Two unequal rooms joined by two doors

The hard box 0 < x < 8, 0 < y < 11 has a thin hard wall at x = 5, open for 0 < y < 1 and 6 < y < 11. Bound the lowest levels of the continuum −∇².

Bounds, including those on the lowest level's shift, are rounded outwards (lower ones down, upper ones up). Gaps, percentages and the shift come from the printed numbers.

Without the wall, the first levels are 185π²/7744 = 0.2358 and 377π²/7744 = 0.4805. With the doors shut, the first is 146π²/3025 = 0.476351. At energy E, the mode sin qy with q = mπ/11 has κ = √(q² − E), and with unit value at the wall and zero at both ends, its slope drops there by D = κ(coth 5κ + coth 3κ).

Weinstein's method lowers the levels by relaxing ψ = 0 on the wall to the single condition ∫gψ dy = 0. Take g = −1 on (1, 1.25), 1 on (1.25, 5.75) and 12 on (5.75, 6), so that G = ∫g sin qy dy = [−cos(q) + 2 cos(5q/4) + 11 cos(23q/4) − 12 cos(6q)]/q. At E = 0.372:

m | κ | D | G | G²/D ≤
1 | 0.5389i | −1.149 | 6.434 | −36.02
2 | 0.21385i | 0.4036 | 2.269 | 12.76
3 | 0.6017 | 1.240 | −2.735 | 6.04
4 | 0.9660 | 1.938 | 0.288 | 0.05
5 | 1.2912 | 2.584 | 2.414 | 2.26
6 | 1.6014 | 3.203 | −1.801 | 1.02
7 | 1.904 | 3.808 | −3.006 | 2.38
8 | 2.202 | 4.404 | 1.315 | 0.40
9 | 2.497 | 4.994 | 1.466 | 0.44
10 | 2.790 | 5.580 | −2.614 | 1.23

The later terms add at most 9.06, for a total of at most −0.38. A negative total means that the constraint removes the one level below E, so λ₁ ≥ 0.372. From above, let ψ solve −∇²ψ = Eψ in each room. Across the doors it is piecewise linear, with 0 at the ends and 0 at 0.5, 2 at 6.5 and 3 at 8.5. Its transform is F = [−4 sin(6q) + 7/2 sin(13q/2) + 17/10 sin(17q/2)]/q². At E = 0.388:

m | κ | D | F | F²D ≤
1 | 0.553564i | −1.4613 | 6.2795 | −57.62
2 | 0.24846i | 0.3539 | −7.503 | 19.93
3 | 0.5883 | 1.215 | 3.7824 | 17.39
4 | 0.95764 | 1.922 | 0.415 | 0.34
5 | 1.285 | 2.571 | −1.585 | 6.46
6 | 1.5964 | 3.193 | 0.376 | 0.46
7 | 1.8997 | 3.799 | 0.497 | 0.94
8 | 2.19825 | 4.397 | −0.014 | 0.01
9 | 2.494 | 4.988 | −0.580 | 1.68
10 | 2.787 | 5.574 | 0.207 | 0.24

The later terms add at most 9.32, for a total of at most −0.85. This has the sign of ∫|∇ψ|² − Eψ², so λ₁ ≤ 0.388. With several functions of each kind the sums become matrices, whose negative eigenvalues count the levels. The first row below starts afresh, with a constant g on each piece of wall and a single hat function in each door, and later rows subdivide these, most finely near the wall's tips.

functions g, ψ | λ₁ | λ₂ | λ₃ | λ₄ | λ₁'s gap/shift | time
1, 2 | 0.340 to 0.406 | 0.587 to 0.613 | 0.849 to 0.875 | 0.88 to 1.14 | 70% | 90 ms
6, 5 | 0.3795 to 0.3861 | 0.6041 to 0.6092 | 0.8619 to 0.8668 | 1.080 to 1.104 | 7.0% | 90 ms
12, 12 | 0.3812 to 0.3825 | 0.6052 to 0.6060 | 0.8625 to 0.8634 | 1.085 to 1.089 | 1.4% | 0.1 s
24, 27 | 0.38165 to 0.38181 | 0.6053 to 0.6055 | 0.8627 to 0.8629 | 1.085 to 1.087 | 0.17% | 0.3 s

The shift of λ₁ from the shut room is 0.09454 to 0.09471, and the table divides by the first. That is 39% of what removing the wall would give, with 55% of it open.